Weighted clusters for a compass–Γ-type model on the pyrochlore lattice, Γ = 0.5

Spins 1/2 with Pauli matrices σ = (X, Y, Z) sit on the infinite pyrochlore lattice (corner-sharing tetrahedra). Its 3D cell has four sites (A1 to A4), and A2(0,0,−1) is A2 shifted by (0,0,−1) cells. Each cell's twelve bonds are equivalent, with K = 1: x-bonds A1–A2, A1–A2(0,0,−1), A3–A4, A3–A4(−1,1,0); y-bonds A1–A3, A1–A3(1,0,0), A2–A4, A2–A4(0,1,1); z-bonds A1–A4, A1–A4(0,1,0), A2–A3, A2–A3(1,0,1).
H = Σ K σᵞᵢσᵞⱼ + Γ Σ (σᵅᵢσᵝⱼ + σᵝᵢσᵅⱼ) counts each bond once, with Γ = 0.5. Here γ is the bond's own axis, and α and β are the other two. Bound the ground-state energy per site, e.

Bounds are rounded outwards (lower ones down, upper ones up). Unless stated otherwise, gaps and percentages come from the printed numbers.

Let k be the mean of ⟨σᵞσᵞ⟩ over the bonds and g that of ⟨σᵅσᵝ + σᵝσᵅ⟩ over the bonds. Then e = 3k + 1.5 g. A symmetry that permutes the bonds' axes permutes X, Y and Z with them, by a rotation that includes time reversal if the permutation is odd. One bond is diagonal in Bell states, with levels −1, −1, 0, 2. Term by term, e ≥ −3 × 1 = −3.0000.

Any state bounds e from above. These repeat a unit along the given cell vectors, perhaps with commuting or disjoint gates on top, so that interval arithmetic can evaluate them on the infinite lattice.
optimized unit | repeated by | e ≤
four unentangled spins | (1,0,0) (0,1,0) (0,0,1) | −1.5 + 10⁻⁶
four spins with 12 commuting gates exp(−iθSᶻSᶻ), one a bond, in local axes | (1,0,0) (0,1,0) (0,0,1) | −1.5723
one 16-site cluster | (1,1,1) (1,0,2) (1,−1,−1) | −1.5487
one 16-site cluster joined by four 4-site gates | (1,1,1) (1,0,2) (1,−1,−1) | −1.5773

For Anderson's cluster bound, spread one cell's total couplings, 12 for k and 6 for g, over the matching terms in a cluster, to make an operator W. Averaged over its symmetry copies, ⟨W⟩ = 4e in the ground state, so e ≥ λ/4 for its lowest eigenvalue λ. The weights can be tuned, and other terms added with weights that cancel over equivalent places, since neither changes that average. These are five of 30 clusters tried with tuned weights, each the best trade-off of bound and simplicity in its size range, except II, picked as a weaker contrast:
I, A1 with four of its six neighbours: A1, A2(0,0,−1), A3(1,0,0), A4(0,1,0), A2
II, a hexagon: A1, A2, A3(1,0,1), A1(1,0,1), A2(1,0,0), A3(1,0,0)
III, A1 with its six neighbours: A1, A2, A3, A4, A2(0,0,−1), A3(1,0,0), A4(0,1,0)
IV, A1 with its six neighbours and one further site: A1, A2(0,0,−1), A3(1,0,0), A4(0,1,0), A2, A3, A4, A1(0,0,−1)
V, a bond with its eight neighbours: A1, A2, A3, A4, A1(0,0,1), A2(0,0,−1), A3(1,0,0), A4(0,1,0), A3(1,0,1), A4(0,1,1)

The table has certified lower bounds on e, with the number of free weights in brackets. The gap is from a row's best bound to the best trial state's energy, relative to that energy's magnitude, 1.5773.
cluster | sites | bonds | equal weights | tuned weights | added pair terms | added four-site terms | gap | seconds
I | 5 | 7 | −1.8369 | −1.7892 (8) | −1.7753 (38) | −1.7483 (74) | 11% | 0.7
II | 6 | 6 | −2.4377 | none free | −2.2374 (2) | none free | 42% | 0.2
III | 7 | 12 | −1.7101 | −1.6977 (2) | −1.6936 (8) | −1.6896 (17) | 7.1% | 0.7
IV | 8 | 13 | −1.7465 | −1.6962 (16) | −1.6710 (113) | not run | 5.9% | 12
V | 10 | 18 | −1.6898 | −1.6661 (12) | −1.6485 (81) | not run | 4.5% | 19
On V, tuned weights close 21% of the gap from −1.6898 and added pair terms 16%. The 5 sites of I beat the 6 of II by 0.4891.

Number the sites of V from 1 to 10. Each row's terms share its weight evenly.
for | terms | equal weight | mean in a ground state of that W | tuned weight
k | 1–2 | 2/3 | −0.236 | 1.21
k | 1–3, 1–4, 2–3, 2–4 | 8/3 | −0.455 | 3.9
k | 1–6, 2–5 | 4/3 | −0.310 | 1.13
k | 1–7, 1–8, 2–9, 2–10 | 8/3 | −0.528 | 2.46
k | 3–4 | 2/3 | −0.430 | 0.82
k | 5–9, 5–10, 6–7, 6–8 | 8/3 | −0.570 | 1.64
k | 7–8, 9–10 | 4/3 | −0.388 | 0.84
g | 1–2 | 1/3 | −0.279 | 0.51
g | 1–3, 1–4, 2–3, 2–4 | 4/3 | −0.174 | 1.93
g | 1–6, 2–5 | 2/3 | −0.465 | 0.44
g | 1–7, 1–8, 2–9, 2–10 | 4/3 | −0.067 | 1.13
g | 3–4 | 1/3 | −0.481 | 0.48
g | 5–9, 5–10, 6–7, 6–8 | 4/3 | −0.054 | 0.98
g | 7–8, 9–10 | 2/3 | −0.428 | 0.53
Equal weights let k be −0.570 on 5–9 but −0.236 on the equivalent 1–2. Tuning gives these two terms the weights 0.41 and 1.2, and both means become −0.442 in a mixture of the tuned W's lowest states. With these rounded weights, interval Cholesky factorization proves W ≥ −6.6646, so e ≥ −1.6662. The table's −1.6661 comes from a separate certificate, with the weights tuned to seven decimals.

That optimum still tells apart operators that the lattice makes equivalent. Added terms equalize the sets (a), (b) and (c) in turn, each the best of up to four tried, using 16 of the 69 further free weights.
set | added terms | mean just before its turn | weight
(a) | Y₁Y₂, Z₁Z₂ | −0.028 | 0.072
(a) | X₁X₃, X₁X₄, X₂X₃, X₂X₄ | −0.014 | −0.349
(a) | Y₁Y₄, Y₂Y₃, Z₁Z₃, Z₂Z₄ | −0.001 | 0.227
(a) | Y₁Y₆, Y₂Y₅, Z₁Z₆, Z₂Z₅ | 0.032 | 0.174
(a) | X₁X₇, X₁X₈, X₂X₉, X₂X₁₀ | −0.014 | −0.083
(a) | Y₁Y₈, Y₂Y₉, Z₁Z₇, Z₂Z₁₀ | −0.027 | 0.146
(a) | Y₃Y₄, Z₃Z₄ | −0.078 | −0.01
(a) | X₅X₉, X₅X₁₀, X₆X₇, X₆X₈ | −0.055 | −0.281
(a) | Y₅Y₁₀, Y₆Y₇, Z₅Z₉, Z₆Z₈ | −0.065 | 0.123
(a) | Y₇Y₈, Y₉Y₁₀, Z₇Z₈, Z₉Z₁₀ | −0.034 | −0.019
(b) | X₁Y₅, X₁Z₅, X₂Y₆, X₂Z₆ | −0.114 | 0.176
(b) | Y₁X₅, Z₁X₅, Y₂X₆, Z₂X₆ | −0.132 | −0.043
(b) | X₃Y₇, X₃Z₉, X₄Y₁₀, X₄Z₈ | −0.143 | −0.073
(b) | Y₃X₇, Z₄X₈, Z₃X₉, Y₄X₁₀ | −0.128 | 0.09
(b) | Y₃Z₇, Y₄Z₁₀, Z₄Y₈, Z₃Y₉ | −0.127 | 0.082
(b) | Y₃Z₉, Y₄Z₈, Z₃Y₇, Z₄Y₁₀ | −0.177 | −0.232
(c) | Y₁Y₅, Y₂Y₆, Z₁Z₅, Z₂Z₆ | 0.137 | −0.045
(c) | X₃X₇, X₃X₉, X₄X₈, X₄X₁₀ | 0.057 | −0.026
(c) | Y₃Y₉, Y₄Y₈, Z₃Z₇, Z₄Z₁₀ | 0.190 | 0.071
The 14 earlier weights are now 1.325, 4.131, 1.143, 2.538, 0.836, 1.369, 0.658, 0.666, 2.168, 0.438, 0.996, 0.451, 0.872, 0.409. With this rounding, W ≥ −6.6435, so e ≥ −1.6609, a gain of 0.0053. With unrounded weights, the three steps bring 48%, 39% and 13% of the gain. The table's −1.6485 comes from a separate certificate, with all 81 free weights tuned to seven decimals.

The best lower bound is the table's entry for V with added pair terms, whose certificate isn't printed. So −1.6485 ≤ e ≤ −1.5773, which is 0.0773 to 0.1485 below the unentangled state's −1.5. Diagonalizing 16 sites with periods (1,1,1) (1,−1,1) (1,−1,−1) gives an uncertified −1.5961.
uncertified mean | optimum of cluster V | best trial state | difference × coefficient in e
k | −0.4335 | −0.3873 | 0.1386
g | −0.2319 | −0.2770 | −0.0677
The last column adds up to 0.0709, which differs from cluster V's gap of 0.0712 owing to rounding.

Retuning cluster IV, without added terms, at other values of Γ gives these bounds, beside its uncertified means:
Γ | e ≥ | k | g
−0.1 | −1.4920 | −0.49 | 0.08
0.1 | −1.4914 | −0.49 | −0.08
0.3 | −1.5770 | −0.47 | −0.18
0.7 | −1.8365 | −0.44 | −0.25
0.9 | −1.9989 | −0.41 | −0.29
1.3 | −2.3981 | −0.32 | −0.37
Used as a trial state at another Γ, the original ground state has energy e + (3g)(Γ − 0.5), which can't be below that row's bound. Since e ≤ −1.5773, Γ = 1.3 gives g ≥ (−2.3981 + 1.5773)/2.4 ≥ −0.342 and Γ = 0.1 gives g ≤ (−1.4914 + 1.5773)/(−1.2) ≤ −0.071.